Which solvable potential comes closest to the Hellmann pseudopotential?

In the continuum in three dimensions, H = −½∇² + V(r) in atomic units, with V(r) = −1/r + 5e^(−0.5r)/r. With n radial nodes, bound the levels (n = 0, ℓ = 1), (n = 1, ℓ = 0), (n = 0, ℓ = 2) and (n = 2, ℓ = 0) by pointwise comparison with solvable potentials. Errors, in brackets, are relative to the binding energy.

Bounds are rounded outwards (lower ones down, upper ones up). Errors and the gap come from the printed numbers.

Let U be V plus the centrifugal term. If U − W ≥ c everywhere, min–max puts each level above c plus W's level, and U − W ≤ c puts it below. Each c is proved in interval arithmetic, for rounded parameters. Only some of the forms tried are listed. On each side the last is the best, leaving aside any that barely improves on a simpler one. Errors are measured from the middle of the node count's interval.

For n = 0, ℓ = 1, U = −1/r + 5e^(−0.5r)/r + 1/r², and a validated node count gives −0.06737 < E < −0.06736.
- The Coulomb form, W = ½[s(s − 1)/r² − b/r], has the level ½[−b²/(2n + 2s)²]. With s = 2 and b = 1.03: W = 1/r² − 0.515/r and U − W ≥ −0.04921, tightest at r ≈ 7.9. Adding ½[−(1.03/4)²] ≈ −0.03315 gives E ≥ −0.0824 (22%).
- The Morse form, W = ½[α²b²(e^(−2α(r − s)) − 2e^(−α(r − s)))], has the level ½[−α²(b − n − ½)²] if b > n + ½, on the whole line, which only lowers it. With α = 0.26, s = 6.98 and b = 1.21: W = 0.04948658[e^(−0.52(r − 6.98)) − 2e^(−0.26(r − 6.98))] and U − W ≥ −0.05218, tightest at r ≈ 5.7 and 12. Adding ½[−(0.26·0.71)²] ≈ −0.01704 gives E ≥ −0.0693 (2.9%).
- From below, the search found no gain from moving s away from 2 in the Coulomb form.
- Kratzer, with s = 4.28 and b = 4: W = 7.0192/r² − 2/r and U − W ≤ 0.04318, tightest at r ≈ 3.8 and 10. Adding ½[−(4/8.56)²] ≈ −0.1091798 gives E ≤ −0.0659 (2.2%).
- The Eckart form, W = ½[s(s − 1)α²/sinh²(αr) − bα coth(αr)], has the level ½[−b²/(2n + 2s)² − α²(n + s)²] if b > 2α(n + s)². With α = 0.028, s = 4.35 and b = 4.23: W = 0.00571242/sinh²(0.028r) − 0.05922 coth(0.028r) and U − W ≤ 0.05939, tightest at r ≈ 9.8. Adding ½[−(4.23/8.7)² − 0.1218²] ≈ −0.12562 gives E ≤ −0.0662 (1.7%).
The gap is 4.6%. This is how far the two best curves lie from U:
r | 4.6 | 6.9 | 10 | 14 | 19
probability inside r | 2% | 15% | 50% | 85% | 98%
Morse, below | 0.00419 | 0.00073 | 0.00039 | 0.00085 | 0.00659
Eckart, above | 0.00067 | 0.00113 | 0.00001 | 0.00199 | 0.00599

For n = 1, ℓ = 0, U = −1/r + 5e^(−0.5r)/r, and a validated node count gives −0.04264 < E < −0.04263.
- Morse, with α = 0.21, s = 6.49 and b = 2.02: W = 0.08997282[e^(−0.42(r − 6.49)) − 2e^(−0.21(r − 6.49))] and U − W ≥ −0.04021, tightest at r ≈ 4.8 and 18. Adding ½[−(0.21·0.52)²] ≈ −0.00596 gives E ≥ −0.0462 (8.4%).
- The pseudoharmonic form, W = ½[s(s − 1)/r² + b²r²], has the level ½[b(4n + 2s + 1)]. With s = 2.67 and b = 0.0107: W = 2.22945/r² + 0.000057245r² and U − W ≤ −0.07776, tightest at r ≈ 1.4 and 22. Adding ½[0.0107·10.34] ≈ 0.05532 gives E ≤ −0.0224 (47%).
- Kratzer, with s = 3.73 and b = 3.28: W = 5.09145/r² − 1.64/r and U − W ≤ 0.02024, tightest at r ≈ 15. Adding ½[−(3.28/9.46)²] ≈ −0.06011 gives E ≤ −0.0398 (6.6%).

For n = 0, ℓ = 2, U = −1/r + 5e^(−0.5r)/r + 3/r², and a validated node count gives −0.04695 < E < −0.04694.
- Coulomb, with s = 3 and b = 1.7: W = 3/r² − 0.85/r and U − W ≥ −0.0118, tightest at r ≈ 11. Adding ½[−(1.7/6)²] ≈ −0.04014 gives E ≥ −0.0520 (11%).
- Morse, with α = 0.21, s = 9.02 and b = 1.17: W = 0.030184245[e^(−0.42(r − 9.02)) − 2e^(−0.21(r − 9.02))] and U − W ≥ −0.03842, tightest at r ≈ 7.4 and 15. Adding ½[−(0.21·0.67)²] ≈ −0.00990 gives E ≥ −0.0484 (3.1%).
- The Pöschl–Teller form, W = ½[α²s(s − 1)/sinh²(αr) − α²b(b + 1) sech²(αr)], has the level ½[−α²(b − s − 2n)²] if b > s + 2n. With α = 0.094, s = 3 and b = 4.7: W = 0.026508/sinh²(0.094r) − 0.11835822 sech²(0.094r) and U − W ≥ −0.03525, tightest at r ≈ 8.2 and 16. Adding ½[−(0.094·1.7)²] ≈ −0.01277 gives E ≥ −0.0481 (2.5%).
- Pöschl–Teller, with α = 0.069, s = 3.84 and b = 7.98: W = 0.0259607808/sinh²(0.069r) − 0.1705875822 sech²(0.069r) and U − W ≤ 0.00018, tightest at r ≈ 12 and ∞. Adding ½[−(0.069·4.14)²] ≈ −0.04080 gives E ≤ −0.0406 (14%).
- Kratzer, with s = 4.66 and b = 3.63: W = 8.5278/r² − 1.815/r and U − W ≤ 0.0306, tightest at r ≈ 12. Adding ½[−(3.63/9.32)²] ≈ −0.07585 gives E ≤ −0.0452 (3.7%).
- Eckart, with α = 0.021, s = 4.7 and b = 3.78: W = 0.003834495/sinh²(0.021r) − 0.03969 coth(0.021r) and U − W ≤ 0.04025, tightest at r ≈ 12. Adding ½[−(3.78/9.4)² − 0.0987²] ≈ −0.08572 gives E ≤ −0.0454 (3.3%).

For n = 2, ℓ = 0, U = −1/r + 5e^(−0.5r)/r, and a validated node count gives −0.02564 < E < −0.02563.
- Pöschl–Teller, with α = 0.071, s = 1 and b = 6.4: W = −0.11937088 sech²(0.071r) and U − W ≥ −0.02718, tightest at r ≈ 6.9 and 27. Adding ½[−(0.071·1.4)²] ≈ −0.00494 gives E ≥ −0.0322 (26%).
- Morse, with α = 0.15, s = 6.91 and b = 3.02: W = 0.1026045[e^(−0.3(r − 6.91)) − 2e^(−0.15(r − 6.91))] and U − W ≥ −0.02723, tightest at r ≈ 5.3 and 28. Adding ½[−(0.15·0.52)²] ≈ −0.00304 gives E ≥ −0.0303 (18%).
- Pseudoharmonic, with s = 2.64 and b = 0.00338: W = 2.1648/r² + 0.0000057122r² and U − W ≤ −0.03484, tightest at r ≈ 46. Adding ½[0.00338·14.28] ≈ 0.02413 gives E ≤ −0.0107 (58%).
- Pöschl–Teller, with α = 0.026, s = 2.66 and b = 13: W = 0.0014924728/sinh²(0.026r) − 0.061516 sech²(0.026r) and U − W ≤ 0.00001, tightest at r ≈ 31 and ∞. Adding ½[−(0.026·6.34)²] ≈ −0.01359 gives E ≤ −0.0135 (47%).
- Kratzer, with s = 3.51 and b = 2.69: W = 4.40505/r² − 1.345/r and U − W ≤ 0.00676, tightest at r ≈ 2.4 and 25. Adding ½[−(2.69/11.02)²] ≈ −0.02979 gives E ≤ −0.0230 (10%).

By these comparisons, the step from (n = 0, ℓ = 2) up to (n = 1, ℓ = 0) is between −0.0008 and 0.0083, which leaves their order open.